Six spin-polarized electrons on Haldane's sphere at 2l = 11 with Coulomb repulsion

N = 6 spin-polarized electrons share the 12 orbitals of one Landau level on a sphere, a finite shell with l = 11/2. That is one flux quantum above the value 2l = 2 N − 2 of the composite-fermion liquid ν = 1/2 state. With n_m the number of pairs of angular momentum 2l − m (m odd), and Haldane's pseudopotentials V_m as coefficients,
H = 0.4908 n₁ + 0.3215 n₃ + 0.2667 n₅ + 0.2406 n₇ + 0.2275 n₉ + 0.2225 n₁₁.
These are the rounded values for 1/r (in units of e²/εℓ) in the n = 0 Landau level, with r the chord in magnetic lengths ℓ and radius √(11/2). There is no neutralizing background. Bound the ground-state energy E.

Bounds are rounded outwards (lower ones down, upper ones up), and the certificate's constant down. Gaps come from the printed numbers, and the shares of the excess are rounded to sum to 100%.

The 6 numbers n_m ≥ 0 sum to 15. Spread evenly over the pair states they give 5.17382, the mean energy of all 924 states. The occupations 011100001110 of the L_z orbitals give E ≤ 4.87211. An unrestricted determinant (80 ms) gives E ≤ 4.83586. The best vector in 58 occupation states (20 ms) gives E ≤ 4.67278. Gaps to the best upper bound are given as shares of the 0.50104 gained below that mean.

Minimizing ⟨H⟩ over mean n_m, under conditions that every state obeys, bounds E from below. The rank-k density multipole has the square G_k = 6 + 2 Σ R_k(m) n_m ≥ 0, where the 6j symbol in R_k(m) = 12(−1)^m{11/2 11/2 11−m; 11/2 11/2 k} makes it a polynomial in x = (11 − m)(12 − m)/71.5 − 1: R₁ = x, R₂ = (429 x² + 6 x − 143)/280.
With G₁ alone, the minimum 4.41698 has n₃ = 7.6 and n₅ = 7.4, where R₁ ≈ 0.007, −0.413 and G₁ = 0. Dually, with rounded multipliers, every V_m ≥ 0.3205 + 0.1306 R₁, and Σ R_k n_m ≥ −3, so E ≥ 15·0.3205 − 3·0.1306 ≥ 4.41570.
With G₁ and G₂ alone, the minimum 4.51725 has n₃ = 143/12 and n₁₁ = 37/12, where R₂ ≈ −0.510, 1.000 and G₁ = G₂ = 0. Dually, again with rounded multipliers, every V_m ≥ 0.3387 + 0.1521 R₁ + 0.0359 R₂, so E ≥ 15·0.3387 − 3·0.1880 ≥ 4.51650.
With G₁, …, G₃ alone, the minimum 4.53439 has n₁ ≈ 0.207, n₃ ≈ 11.42, n₉ = 2.1875 and n₁₁ = 1.1875, where R₃ ≈ −0.429, −0.049, −0.532, −1.000 and G₁ = G₂ = G₃ = 0.
With G₁, …, G₈ alone, the minimum 4.58310 has n₁ ≈ 0.887, n₃ ≈ 9.04, n₅ ≈ 2.34, n₉ ≈ 1.92 and n₁₁ ≈ 0.817, where R₈ ≈ −0.016, −0.241, −0.275, −0.510, 1.000 and G₁ = G₂ = G₇ = G₈ = 0.
Each row gives the bound, and the multipole that its minimum violates most, both from unrounded n_m.
conditions | E ≥ | gap | worst multipole | time
G_k, k ≤ 1 | 4.41698 | 51% | G₂ = −5.6 | <1 ms
G_k, k ≤ 2 | 4.51725 | 31% | G₇ = −9.6 | <1 ms
G_k, k ≤ 3 | 4.53439 | 28% | G₇ = −3.5 | <1 ms
G_k, k ≤ 4 | 4.53439 | 28% | G₇ = −3.5 | <1 ms
G_k, k ≤ 5 | 4.53439 | 28% | G₇ = −3.5 | <1 ms
G_k, k ≤ 6 | 4.53439 | 28% | G₇ = −3.5 | <1 ms
G_k, k ≤ 8 | 4.58310 | 18% | all ≥ 0 | 1 ms
Onsager's choice, subtracting the potential's own multipole expansion, gives 3.70665 (gap 193%).

A rounded certificate for the full linear program subtracts
0.1115 G₁ + 0.0362 G₂ + 0.0167 G₇ + 0.0147 G₈
from H, leaving the constant −1.0746000 and pair energies ≥ 0.3771000. So E ≥ 15·0.3771000 − 1.0746000 ≥ 4.58190. The best trial state's excess of 0.09088 over that sits, by unrounded values, in G₂ (59%), G₈ (21%) and G₇ (16%), with the other 4% in smaller terms. The unrounded certificate, which isn't printed, proves the stronger 4.58310.

For cubic O, O†O + OO† has no three-body part, so it constrains the n_m too. Its positivity for O = a†a†a† (T1: 12 blocks up to 2×2, 20 ms) gives 4.66859 (gap 0.84%). Adding O = a†a†a (T2: 16 blocks up to 6×6, 50 ms) gives 4.67250 (gap 0.056%). In all, 4.67250 ≤ E ≤ 4.67278, with the lower bound from the run with T2, whose own certificate isn't printed.

The mean n_m at each optimum, and the structure factor from all the unrounded n_m (uncertified):
m | x | spread evenly | linear program | + T1, T2 | best trial
1 | 0.54 | 4.77 | 0.89 | 1.74 | 1.74
3 | 0.01 | 3.86 | 9.04 | 7.43 | 7.43
5 | −0.41 | 2.95 | 2.34 | 2.38 | 2.37
7 | −0.72 | 2.05 | 0 | 1.07 | 1.08
9 | −0.92 | 1.14 | 1.92 | 1.78 | 1.78
11 | −1.00 | 0.23 | 0.82 | 0.61 | 0.60
G_k/6 for k = 1, …, 11, linear program: 0, 0, 0.47, 2.43, 0.87, 0.42, 0, 0, 0.43, 1.06, 0.32.
+ T1, T2: 0.00, 0.24, 0.53, 1.84, 0.90, 0.44, 0.15, 0.21, 0.50, 0.83, 0.35.
Best trial: 0.00, 0.25, 0.54, 1.84, 0.90, 0.43, 0.15, 0.22, 0.51, 0.82, 0.35.

Adding ⟨H⟩ ≤ 4.67283 (just above the upper bound) and extremizing each quantity proves that every ground state has 1.73 ≤ ⟨n₁⟩ ≤ 1.75, 7.41 ≤ ⟨n₃⟩ ≤ 7.44, 10.93 ≤ ⟨G₄⟩ ≤ 11.19 and G₁ ≤ 0.0096. As L(L + 1) = 35.75 G₁, its angular momentum is L = 0, out of a possible 18.